Bounds on the magnetization curve of the spin-1/2 Heisenberg antiferromagnet on the bond-decorated martini lattice, J = (1, 1, 1)

Spins 1/2 sit on the infinite martini lattice with an extra site on every bond. Its 2D cell has ten sites (A1 to A3, B, C1 to C3, D1 to D3), and D2(0,1) is D2 shifted by (0,1) cells. Each cell's twelve bonds form three symmetry classes:
class 1, J₁ = 1: A1–C1, A1–C3, A2–C1, A2–C2, A3–C2, A3–C3 (making hexagons)
class 2, J₂ = 1: A1–D2, A2–D1, A3–D3 (making dimers)
class 3, J₃ = 1: B–D1, B–D2(0,1), B–D3(1,0) (making three-arm stars)
H = Σ J Sᵢ·Sⱼ − h Σ Sᶻᵢ counts each bond once, with ħ = 1. Bound the ground-state energy per site e at every h ≥ 0, and the field h* at which all spins become polarized.

Decimal bounds and ranges are rounded outwards (lower ends down, upper ends up). Gaps come from the rounded bounds.

Let c₁, c₂, c₃ be the mean of ⟨S·S⟩ over each class, and m that of ⟨Sᶻ⟩, which by site letter is m = (3/10)m(A) + (1/10)m(B) + (3/10)m(C) + (3/10)m(D). Then e = (3/5)c₁ + (3/10)c₂ + (3/10)c₃ − hm. A piece with total spin T has Tᶻ ≤ T, so any rising line under its levels, plotted against T, is an operator inequality in Tᶻ. Averaged over the piece's symmetry copies, it holds for these means in any state. S₁, S₂, … are a piece's spins as listed, and a sum of spins shares its letter with its quantum number.

The bond A1–C1 has levels −3/4, 1/4 at T = 0, 1, so c₁ ≥ max[−3/4, m(A) + m(C) − 3/4].
The bond A1–D2 likewise gives c₂ ≥ max[−3/4, m(A) + m(D) − 3/4].
The bond B–D1 likewise gives c₃ ≥ max[−3/4, m(B) + m(D) − 3/4].
(a) On the three-arm star {A1, C1, C3, D2}, K = S₂+S₃+S₄ and T = S₁+K give S₁·K = (1/2)T(T+1) − (1/2)K(K+1) − 3/8. Its lowest level for each T is −3/4, −5/4, 3/4 at T = 0, 1, 2, and Tᶻ averages to m(A) + 2m(C) + m(D). So
  2c₁ + c₂ ≥ max[−5/4, 2m(A) + 4m(C) + 2m(D) − 13/4].
(b) The three-arm star {B, D1, D2(0,1), D3(1,0)} has the levels of (a), and Tᶻ averages to m(B) + 3m(D). So
  3c₃ ≥ max[−5/4, 2m(B) + 6m(D) − 13/4].
(c) On the two-arm star {A1, C1, D2}, K = S₂+S₃ and T = S₁+K give S₁·K = (1/2)T(T+1) − (1/2)K(K+1) − 3/8. Its lowest level for each T is −1, 1/2 at T = 1/2, 3/2, and Tᶻ averages to m(A) + m(C) + m(D). So
  c₁ + c₂ ≥ max[−1, (3/2)m(A) + (3/2)m(C) + (3/2)m(D) − 7/4].

Minimizing e under these, with c₁ ≤ 1/4, c₂ ≤ 1/4, c₃ ≤ 1/4, |m(A)| ≤ 1/2, |m(B)| ≤ 1/2, |m(C)| ≤ 1/2 and |m(D)| ≤ 1/2, gives a broken line:
h | optimal c₁, c₂, c₃ | optimal m(A), m(B), m(C), m(D) | e ≥
0 to 5/2 | −9/20, −7/20, −5/12 | −1/15, 0, 11/30, 1/3 | −1/2 − (19/100)h
5/2 to 8/3 | 1/12, −1/12, −5/12 | 1/3, 0, 1/2, 1/3 | −1/10 − (7/20)h
above 8/3 | 1/4, 1/4, 1/4 | 1/2, 1/2, 1/2, 1/2 | 3/10 − (1/2)h
As e is concave in h, and its slope is at least −1/2, only the corners need proof, each by a positive combination of the inequalities:
  h = 0: e = (3/10)(2c₁ + c₂) + (3/10)c₃ ≥ −3/8 − 1/8 = −1/2
  h = 5/2: e = (3/10)(c₁ − m(A) − m(C)) + (9/40)(c₃ − m(B) − m(D)) + (3/80)c₃ + (1/80)(3c₃ − 2m(B) − 6m(D)) + (3/20)(2c₁ + 2c₂ − 3m(A) − 3m(C) − 3m(D)) ≥ −9/40 − 27/160 − 1/64 − 13/320 − 21/40 = −39/40
  h = 8/3: e = (2/5)(c₁ − m(A) − m(C)) + (1/5)(c₂ − m(A) − m(D)) + (1/5)(c₃ − m(B) − m(D)) + (1/10)(2c₁ + c₂ − 2m(A) − 4m(C) − 2m(D)) + (1/30)(3c₃ − 2m(B) − 6m(D)) ≥ −3/10 − 3/20 − 3/20 − 13/40 − 13/120 = −31/30

Trial states give upper bounds. In the cone state the spins have azimuth 0° at A1, 0° at A2, 0° at A3, 0° at B, 180° at C1, 180° at C2, 180° at C3, 180° at D1, 180° at D2, 180° at D3 in every cell, and one polar angle θ. So e ≤ −(3/10) sin²θ + (3/10) cos²θ − (1/2)h cos θ, which is least at cos θ = (5/12)h, up to 1.
State 1 has each class-2 bond at its lowest level with T = Tᶻ = 0, and the other spins up: c₁ = 0, c₂ = −3/4, c₃ = 0 and m = 1/5, so e ≤ −9/40 − (1/5)h.
State 2 has all spins up: c₁ = 1/4, c₂ = 1/4, c₃ = 1/4 and m = 1/2, so e ≤ 3/10 − (1/2)h.

The pieces are added one at a time below. Gaps are relative to 0.300, the size of the trial energy at h = 0. The last column is what the inequalities allow once e is at most the trial energy, before that is rounded.
h | e ≥ from bonds | with (a) | with (b) | with (c) | e ≤ | gap | m over its saturated value
0 | −0.900 | −0.600 | −0.500 | −0.500 | −0.300 (cone) | 67% | ≤ 0.54
0.5 | −0.950 | −0.688 | −0.600 | −0.595 | −0.326 (cone) | 90% | ≤ 0.65
1 | −1.000 | −0.775 | −0.700 | −0.690 | −0.425 (state 1) | 88% | ≤ 0.73
1.5 | −1.050 | −0.863 | −0.800 | −0.785 | −0.534 (cone) | 84% | 0.04 to 0.86
2 | −1.100 | −0.950 | −0.900 | −0.880 | −0.716 (cone) | 55% | 0.21 to 0.95
2.5 | −1.150 | −1.038 | −1.000 | −0.975 | −0.950 (state 2) | 8.3% | 0.36 to 1.00

Above h = 8/3 the lower bound equals the polarized state's energy, so h* ≤ 8/3. The cone is lower than that state up to h = 12/5. Small tilts εu, with u = 3, 3, 3, 3, −2, −2, −2, −2, −2, −2 on A1, A2, A3, B, C1, C2, C3, D1, D2, D3, do better. As Σ(uᵢ − uⱼ)² is 150, 75 and 75 by class, they change a cell's energy by ε²/2 times hΣSᵢuᵢ² − ΣJSᵢSⱼ(uᵢ − uⱼ)² = 30h − 75, which is negative for h < 5/2. So 2.500 ≤ h* ≤ 2.667.